The transverse-field Ising model on a polyhedron of 2 triangles and 9 quadrilaterals, at Γ = 1

With Pauli matrices on 12 sites, H = C − Γ Σ Xᵢ and C = Σ J ZᵢZⱼ over 21 bonds:
J = 1 on the path 1–2–…–12, 1–6, 1–8, 2–5, 3–8, 3–9, 4–12, 5–11, 6–11, 7–10, 9–12
Bound the lowest energy E₀.

Bounds are rounded outwards (lower ones down, upper ones up), and the values g(b) are rounded down before they are summed. Errors come from the printed bounds.

C is least, −15, in 6 configurations, such as {1,2,4,7,9,11} down, which frustrates 1–2, 3–8, 5–6. So −15 − 12×1 = −27 ≤ E₀ ≤ −15. Give each site half of its bonds' energy, of size at most ½Σ|J|. Xᵢ anticommutes with that, so E₀ ≥ −6×√(1² + 1.5²) − 6×√(1² + 2²) ≥ −24.234. That ignores frustration. Sharing out only 0.6C, and bounding the rest by C's minimum, E₀ ≥ −0.4×15 − 6×√(1² + 0.9²) − 6×√(1² + 1.2²) ≥ −23.445.

No off-diagonal element is positive, so E₀ ≥ min Hψ/ψ over configurations, for any ψ > 0 (Barta). Take ψ = r^(C/2) with r = 0.706. If flipping site i raises C by 2bᵢ, then Hψ/ψ = Σ g(bᵢ) with g(b) = −b/2 − 0.706ᵇ, which is at least −2.249 at b = 4, −1.852 at 3, −1.499 at 2, −1.206 at 1, −1 at 0, −0.917 at −1, −1.007 at −2, −1.342 at −3, −2.026 at −4. The worst configuration at each value of C:
C | configurations | down spins of the worst | Hψ/ψ
−15 | 6 | {1,2,4,7,9,11} | 2g(4) + 4g(3) + 4g(2) + 2g(1) ≥ −20.314
−13 | 24 | {2,4,6,8,10} | 2g(4) + 5g(3) + 2g(2) + 2g(0) + g(−1) ≥ −19.673
−11 | 24 | {1,3,5,7,9} | 2g(4) + 3g(3) + 3g(2) + 2g(1) + g(−1) + g(−2) ≥ −18.887
−9 | 84 | {1,3,5,7,10} | 2g(4) + 2g(3) + 2g(2) + 3g(1) + 2g(0) + g(−3) ≥ −18.16
−7 | 222 | {2,6,8,10} | 2g(4) + 4g(3) + 4g(0) + 2g(−3) ≥ −18.59
−5 | 360 | {1,4,7,9} | g(4) + 3g(3) + g(2) + 2g(1) + 2g(0) + g(−1) + g(−2) + g(−4) ≥ −17.666
−3 | 614 | {1,3,7,9} | g(4) + 2g(3) + 2g(2) + 2g(1) + g(0) + 2g(−1) + 2g(−4) ≥ −18.249
−1 | 804 | {1,3,5} | 2g(4) + 2g(3) + g(1) + 2g(0) + 2g(−2) + 3g(−3) ≥ −17.448
1 | 690 | {2,4,6} | g(4) + 2g(3) + g(2) + g(1) + g(0) + 2g(−1) + g(−2) + g(−3) + 2g(−4) ≥ −17.893
3 | 488 | {1,3,9} | g(3) + 3g(2) + g(1) + 3g(−1) + g(−2) + g(−3) + 2g(−4) ≥ −16.707
5 | 366 | {3,5} | 2g(4) + 2g(1) + 4g(−2) + 4g(−3) ≥ −16.306
7 | 252 | {1,3} | g(4) + g(3) + g(1) + g(0) + g(−1) + 2g(−2) + 3g(−3) + 2g(−4) ≥ −17.316
9 | 106 | {2,4} | 2g(3) + 2g(0) + 2g(−1) + 2g(−3) + 4g(−4) ≥ −18.326
11 | 24 | {2,3} | g(2) + g(1) + 2g(−1) + 3g(−2) + 3g(−3) + 2g(−4) ≥ −15.638
13 | 18 | {3} | g(4) + 2g(−1) + 2g(−2) + 4g(−3) + 3g(−4) ≥ −17.543
15 | 12 | {1} | g(3) + g(−1) + 2g(−2) + 4g(−3) + 4g(−4) ≥ −18.255
21 | 2 | {} | 6g(−3) + 6g(−4) ≥ −20.208
So Barta's bound is E₀ ≥ −20.314.

The eigenvector certifies −18.35765 ≤ E₀ ≤ −18.35764. It has mean X ≈ 0.54, and weight ≈ 0.31 on the 6 minima of C. Optimized Barta and Rayleigh bounds, with sizes counted after symmetry, and errors from that upper end relative to the 3.35764 that it gains below −15:
  log ψ ∝ C (1 parameter): −20.303 (58%) and −18.099 (7.7%)
  a weight per bond (3 parameters): −19.649 (38%) and −18.137 (6.6%)
  + ZᵢZⱼ at distance 2 (7 parameters): −18.621 (7.8%) and −18.319 (1.2%)
  + all ZᵢZⱼ (10 parameters): −18.562 (6.1%) and −18.327 (0.91%)
  + any function of each bᵢ (13 parameters, 0.1 s): −18.483 (3.7%) and −18.342 (0.47%)
Minimizing ⟨H⟩ subject only to ⟨O†O⟩ ≥ 0 needs no enumeration. It gives −19.807 (43%; 32 moments) with O spanned by 1 and single Paulis, −19.434 (32%; 69 moments) with bond ZZ too and −18.511 (4.6%; 442 moments, 0.6 s) with all bond strings.

The two simple lower bounds at other fields, each retuned, with wC shared out among the sites and the rest bounded by C's minimum:
Γ | w | anticommutation ≥ | r | Barta ≥ | E₀ ≤
0.25 | 0.15 | −17.12 | 0.5 | −15.66 | −15.18
3 | 1 | −41.76 | 0.8608 | −40.01 | −37.81
10 | 1 | −121.86 | 0.9525 | −121.37 | −120.52